Grand potential of free fermions on the simple cubic lattice with two types of bond at T = 1

The infinite simple cubic lattice has sites A and B in each cell (r₁,r₂,r₃). With a bare letter meaning cell 0, the bonds of type 1 are the translates of A–A(0,0,1), A–B, A–B(−1,0,0) and B–B(0,1,0); those of type 2 are the translates of A–A(0,1,0) and B–B(0,0,1). Spinless fermions hop with the one-particle matrix h, whose elements are −3 on type 1 and −1 on type 2, with site energies 2 on A and 0 on B measured from the chemical potential. With Boltzmann's constant 1, bound W = 1/2 − T ln 2 − Ω, where Ω is the grand potential per site.

Bounds are rounded outwards (lower ones down, upper ones up), and the gaps between them come from the printed numbers.

Over h's eigenvalues ε, Ω = ⟨ε⟩/2 − T⟨ln 2cosh(ε/2T)⟩. So W is the mean of g(x) = ln cosh((1/2)√x) over the spectrum of x = h². As a sum of T ln(1 + x/ν²) over Matsubara frequencies ν, g has derivatives of alternating sign. The absolute entries of h map the site weights (5, 4) to (74, 62), at most 31/2 times as much, so x ≤ 961/4.

Summing the squares in a row of hᵏ gives the diagonal of h²ᵏ.
At A, h²: 4×3² + 2² + 2×1² = 42; h⁴: 42² + 10×12² + 4×9² + 6×6² + 2×4² + 2×1² = 3778; h⁶: 2×261² + 2×249² + 200² + 2×159² + 8×66² + 4×63² + 2×54² + 4×45² + 4×42² + 8×39² + 6×36² + 4×30² + 8×27² + 4×9² + 2×6² + 2×1² = 452292.
At B, h²: 4×3² + 2×1² = 38; h⁴: 38² + 8×12² + 4×9² + 6×6² + 2×1² = 3138; h⁶: 2×249² + 2×225² + 2×147² + 8×66² + 4×63² + 4×45² + 4×42² + 8×39² + 36² + 4×30² + 8×27² + 2×18² + 4×9² + 2×1² = 358220.

For k = 0, 1, …, the moments mₖ = ⟨xᵏ⟩ begin 1, 40, 3458, 405256, 56306042, 8704792640, 1446402508076. The means of (961/4 − x)xᵏ begin 801/4, 6152, 851057/2, 41056712, 9645467901/2, 644923923684.

A Gauss, Radau or Lobatto rule replaces the spectrum by a few weighted nodes with the same moments up to order K, fixing none, one or both ends of x's range as nodes. The others are the roots of a polynomial that is orthogonal under the weight which vanishes at those ends. The rule integrates a Hermite interpolant of g, whose remainder has one sign, so rules with a node at 0 give lower bounds and the others upper bounds.
K = 1: Lobatto gives (801/961) g(0) + (160/961) g(961/4), so W ≥ 1.174.
   Gauss gives g(40), so W ≤ 2.471.
K = 2: Radau gives (929/1729) g(0) + (800/1729) g(1729/20), so W ≥ 1.830.
   Radau gives 0.95572 g(30.722) + 0.04428 g(961/4) ≈ 1.9899 + 0.3125, so W ≤ 2.303.
K = 3: Lobatto gives 0.4633 g(0) + 0.51988 g(69.169) + 0.01682 g(961/4) ≈ 0 + 1.8016 + 0.1187, so W ≥ 1.920.
   Gauss, from the roots of 929x² − 133468x + 2126238, gives 0.7970 g(18.25) + 0.2030 g(125.4) ≈ 1.161 + 0.996, so W ≤ 2.157.
K = 4: Radau, from the roots of x² − 200.09x + 7166.1, gives 0.3657 g(0) + 0.5371 g(46.73) + 0.09716 g(153.4) ≈ 0 + 1.464 + 0.534, so W ≥ 1.998.
   Radau, from the roots of x² − 118.31x + 1509.7, gives 0.7264 g(14.55) + 0.26596 g(103.76) + 0.007638 g(961/4) ≈ 0.898 + 1.170 + 0.054, so W ≤ 2.122.

Gaps are relative to the last row's midpoint, W ≈ 2.06, and some odd K are skipped.
K | W ≥ | W ≤ | gap/W
5 | 2.019 | 2.090 | 3.4%
6 | 2.038 | 2.079 | 2.0%
7 | 2.044 | 2.069 | 1.2%
8 | 2.050 | 2.065 | 0.73%
10 | 2.0550 | 2.0602 | 0.25%
12 | 2.0565 | 2.0585 | 0.097%
14 | 2.05712 | 2.05785 | 0.035%
These rules and 14 exact moments took 0.2 s. The high-temperature series begins with about 5.000 − 18.01 + 140.7 − 1484 ≈ −1356, with growing terms. At K = 8, knowing only x ≤ 961/2 gives W ≤ 2.067, and having no ceiling W ≤ 2.069, which multiply the gap by 1.1 and 1.3.

Now reverse the hopping's sign on the A–A(0,1,0) bonds.
At A, h²: 4×3² + 2² + 2×1² = 42; h⁴: 42² + 6×12² + 4×9² + 10×6² + 2×4² + 2×1² = 3346; h⁶: 2×261² + 2×213² + 200² + 4×63² + 2×54² + 2×51² + 4×42² + 4×39² + 6×36² + 8×27² + 8×24² + 4×21² + 8×9² + 6×6² + 2×1² = 327876.
At B, h²: 4×3² + 2×1² = 38; h⁴: 38² + 4×12² + 4×9² + 10×6² + 2×1² = 2706; h⁶: 2×213² + 2×189² + 2×147² + 8×45² + 4×42² + 4×39² + 36² + 8×27² + 8×24² + 4×21² + 2×18² + 4×9² + 4×6² + 2×1² = 249356.
The moments become 1, 40, 3026, 288616, 31262138, 3668683520, …, first differing at m₂. With the same K for both models, it takes K = 6 to prove that this lowers Ω, by W ≥ 2.101 against the old bound, W ≤ 2.079.